Envelope bounds from Coulomb and oscillator tangents

(a) A particle in two dimensions has H = −∇² + V with V = 2√r − 2/√r + √(r² + 1)/2 (ħ²/2m = 1). E(n, ℓ) is the level with n radial nodes and angular momentum ℓ. Enclose E(0, 4), E(1, 0) and E(2, 1).
(b) As in (a), with V = 8√r − 2/√r + √(r² + 1)/2.

Bounds are rounded outwards (lower ones down, upper ones up). Percentage gaps come from the rounded numbers as printed.

(a) Here V′ = 1/√r + 1/r^(3/2) + r/(2√(r² + 1)), and
  (r²V′)′ = r²(2r² + 3)/(2(r² + 1)^(3/2)) + 1/(2√r) + 3√r/2 ≥ 0
  (V′/r)′ = −r/(2(r² + 1)^(3/2)) − 5/(2r^(7/2)) − 3/(2r^(5/2)) ≤ 0
So V is convex in −1/r and concave in r². It lies above each tangent A − Z/r, with levels A − Z²/(2n + 2ℓ + 1)², and below each tangent B + ω²r², with levels B + ω(4n + 2ℓ + 2).

E(0, 4). The best Coulomb contact solves r³V′ = 81/2, near r = 3.23. At r = 81/25, Z = r²V′ = 954/125 + 531441√7186/8982500 and A = V + rV′ = 218/45 + 13747√7186/359300, so E ≥ 218/45 + 13747√7186/359300 − (106/125 + 59049√7186/8982500)² > 6.11. For the oscillator r³V′ = 50 near 3.50. At r = 121/36, ω² = V′/(2r) = 16956/161051 + 9√15937/15937 and B = V − rV′/2 = 61/44 + 17233√15937/2294928, so E ≤ 61/44 + 17233√15937/2294928 + 10√(16956/161051 + 9√15937/15937) < 6.54.

E(1, 0). The best Coulomb contact solves r³V′ = 9/2, near r = 1.33. At r = 36/25, Z = r²V′ = 366/125 + 23328√1921/1200625 and A = V + rV′ = 83/30 + 3217√1921/96050, so E ≥ 83/30 + 3217√1921/96050 − (122/125 + 7776√1921/1200625)² > 2.64. For the oscillator r³V′ = 18 near 2.35. At r = 9/4, ω² = V′/(2r) = 52/243 + √97/97 and B = V − rV′/2 = 7/12 + 113√97/1552, so E ≤ 7/12 + 113√97/1552 + 6√(52/243 + √97/97) < 4.68.

E(2, 1). The best Coulomb contact solves r³V′ = 49/2, near r = 2.65. At r = 25/9, Z = r²V′ = 170/27 + 15625√706/114372 and A = V + rV′ = 22/5 + 1331√706/12708, so E ≥ 22/5 + 1331√706/12708 − (170/189 + 15625√706/800604)² > 5.17. For the oscillator r³V′ = 72 near 4.02. At r = 4, ω² = V′/(2r) = 5/64 + √17/68 and B = V − rV′/2 = 7/4 + 9√17/34, so E ≤ 7/4 + 9√17/34 + 12√(5/64 + √17/68) < 7.32.

The bounds, and their gap as a share of the state's kinetic energy, are
level | lower | upper | numerical (uncertified) | kinetic energy (uncertified) | gap
E(0, 4) | 6.11 | 6.54 | 6.375 | 2.02 | 21%
E(1, 0) | 2.64 | 4.68 | 3.976 | 1.60 | 128%
E(2, 1) | 5.17 | 7.32 | 6.649 | 2.13 | 101%

(b) Here V′ = 4/√r + 1/r^(3/2) + r/(2√(r² + 1)), and
  (r²V′)′ = r²(2r² + 3)/(2(r² + 1)^(3/2)) + 1/(2√r) + 6√r ≥ 0
  (V′/r)′ = −r/(2(r² + 1)^(3/2)) − 5/(2r^(7/2)) − 6/r^(5/2) ≤ 0
So V is convex in −1/r and concave in r².

E(0, 4). The best Coulomb contact solves r³V′ = 81/2, near r = 2.29. At r = 9/4, Z = r²V′ = 15 + 729√97/3104 and A = V + rV′ = 52/3 + 89√97/388, so E ≥ 52/3 + 89√97/388 − (5/3 + 81√97/3104)² > 15.89. For the oscillator r³V′ = 50 near 2.49. At r = 64/25, ω² = V′/(2r) = 35125/65536 + 25√4721/18884 and B = V − rV′/2 = 643/80 + 2673√4721/236050, so E ≤ 643/80 + 2673√4721/236050 + 10√(35125/65536 + 25√4721/18884) < 16.74.

E(1, 0). The best Coulomb contact solves r³V′ = 9/2, near r = 0.929. At r = 1, Z = r²V′ = 5 + √2/4 and A = V + rV′ = 11 + 3√2/4, so E ≥ 11 + 3√2/4 − (5/3 + √2/12)² > 8.87. For the oscillator r³V′ = 18 near 1.65. At r = 16/9, ω² = V′/(2r) = 1971/2048 + 9√337/1348 and B = V − rV′/2 = 49/8 + 209√337/6066, so E ≤ 49/8 + 209√337/6066 + 6√(1971/2048 + 9√337/1348) < 13.01.

E(2, 1). The best Coulomb contact solves r³V′ = 49/2, near r = 1.87. At r = 16/9, Z = r²V′ = 292/27 + 2048√337/27297 and A = V + rV′ = 61/4 + 593√337/6066, so E ≥ 61/4 + 593√337/6066 − (292/189 + 2048√337/191079)² > 14.01. For the oscillator r³V′ = 72 near 2.87. At r = 25/9, ω² = V′/(2r) = 2943/6250 + 9√706/2824 and B = V − rV′/2 = 17/2 + 787√706/25416, so E ≤ 17/2 + 787√706/25416 + 12√(2943/6250 + 9√706/2824) < 18.27.

The bounds, and their gap as a share of the state's kinetic energy, are
level | lower | upper | numerical (uncertified) | kinetic energy (uncertified) | gap
E(0, 4) | 15.89 | 16.74 | 16.394 | 3.99 | 21%
E(1, 0) | 8.87 | 13.01 | 11.647 | 3.18 | 130%
E(2, 1) | 14.01 | 18.27 | 16.890 | 4.15 | 103%